The mixture A₅B₃C in a one-dimensional trap, with Gaussian forces

Five bosons A of mass 1, three bosons B of mass 1 and one particle C of mass 3 move in ℝ, each with p²/2m + ½mx² (ħ = ω = 1). A pair at distance r has V = exp(−r²/2.25) for AA, V = 0.5 exp(−r²/2.25) for AB, V = −1.5 exp(−r²/2.25) for AC, V = −0.5 exp(−r²/2.25) for BB and V = 0.5 exp(−r²/2.25) for BC. E is the ground-state energy.

Bounds, including those on the pairs' levels, are rounded outwards (lower ones down, upper ones up). The gap and percentages come from the printed numbers.

The total mass is 5 + 3 + 3 = 11. Post's identity makes H − 1/2 a sum of pair terms ½wp² + ½kr² + V, with k = mm′/11 and w = (m + m′)²/(11mm′). Bazley's projection certifies their levels.
pair | number | k | w | √(wk) | first order | level ≥
AA | 10 | 1/11 | 4/11 | 0.1818 | 0.0909 + 0.7276 | 0.5131
AB | 15 | 1/11 | 4/11 | 0.1818 | 0.0909 + 0.3638 | 0.3850
AC | 5 | 3/11 | 16/33 | 0.3636 | 0.1818 − 1.1886 | −1.0912
BB | 3 | 1/11 | 4/11 | 0.1818 | 0.0909 − 0.3638 | −0.3031
BC | 3 | 3/11 | 16/33 | 0.3636 | 0.1818 + 0.3962 | 0.5575
So E ≥ 0.5 + 10 × 0.5131 + 15 × 0.3850 − 5 × 1.0912 − 3 × 0.3031 + 3 × 0.5575 = 6.7132.

The internal kinetic energy of A₅ and B₃ can be reshared, since any normalized mix of pᵢ − P/N, pⱼ − P′/N′ and two species' relative momentum is conjugate to r, with P and P′ their total momenta. A share s from N bosons of total mass M gives like pairs w = 4s/M, and n unlike pairs √w = Σ√(s(N − 1)²/Mn) + √((M + M′)²/11MM′n). A gives 0.474 (was 5/11) to AA, 0.094 (was 3/11) to AB and 0.432 (was 3/11) to AC; B gives 0.308 (was 5/11) to AB, 0.626 (was 3/11) to BB and 0.066 (was 3/11) to BC (0.70 s to optimize).
pair | w, rounded down | √(wk) | first order | level ≥
AA | 0.474 × 4/5 ≥ 0.37920 | 0.18567 | 0.0928 + 0.7240 | 0.5163
AB | [√(0.094 × 16/75) + √(0.308 × 4/45) + √(64/2475)]² ≥ 0.21890 | 0.14107 | 0.0705 + 0.3847 | 0.3680
AC | [√(0.432 × 16/25) + √(64/825)]² ≥ 0.64695 | 0.4200 | 0.2100 − 1.1557 | −1.0332
BB | 0.626 × 4/3 ≥ 0.83466 | 0.27546 | 0.1377 − 0.3264 | −0.2173
BC | [√(0.066 × 4/9) + √(4/33)]² ≥ 0.26980 | 0.27126 | 0.1356 + 0.4164 | 0.5298
Now E ≥ 0.5 + 10 × 0.5163 + 15 × 0.3680 − 5 × 1.0332 − 3 × 0.2173 + 3 × 0.5298 = 6.9545.

From above take exp(−½Σar²), with a = −0.013 for AA, 0.019 for AB, 0.51 for AC, 0.23 for BB and 0.13 for BC. A pair has ⟨r²⟩ = (1/2)R and ⟨exp(−r²/2.25)⟩ = (1 + R/2.25)^(−1/2), where R is its resistance in a network of conductances a. Modes within A have stiffness −5 × 0.013 + 3 × 0.019 + 1 × 0.51 = 0.502 and within B have stiffness 5 × 0.019 + 3 × 0.23 + 1 × 0.13 = 0.915. Energies are rounded up.
pair | R | (1/4)a(1/m + 1/m′) | (1/4)kR | ⟨V⟩ | all such pairs
AA | 2/0.502 ≈ 3.984 | −0.0065 | 0.0906 | 0.6008 | 6.8490
AB | (4/5)/0.502 + (2/3)/0.915 + 1/0.6233 ≈ 3.927 | 0.0095 | 0.0893 | 0.3018 | 6.0090
AC | (4/5)/0.502 + 1/2.715 ≈ 1.962 | 0.1700 | 0.1338 | −1.0963 | −3.9625
BB | 2/0.915 ≈ 2.1858 | 0.1150 | 0.0497 | −0.3561 | −0.5742
BC | (2/3)/0.915 + 1/0.6463 ≈ 2.276 | 0.0434 | 0.1552 | 0.3526 | 1.6536
With the centre of mass, E ≤ 10.4749.

So 6.9545 ≤ E ≤ 10.4749. The gap 3.5204 is 19% of the trial state's Σ|⟨V⟩| = 18.1, and resharing closed 6% of Post's. Gaussians of the unrounded widths overshoot the reshared levels by totals of 1.9889 for AA, 0.5556 for AB, 0.7657 for AC, 0.0191 for BB and 0.0229 for BC, leaving 0.1682 for the trial state's extra kinetic energy and rounding. Repulsion wins, as E is above the free 4.5.

Changing only AB gives:
V for AB | A's share to AB | Post | reshared | upper
−0.5 exp(−r²/2.25) | 0.282 | −3.609 | −3.488 | 0.132
0.25 exp(−r²/2.25) | 0.032 | 4.818 | 5.179 | 8.105
exp(−r²/2.25) | 0.233 | 8.634 | 8.744 | 14.640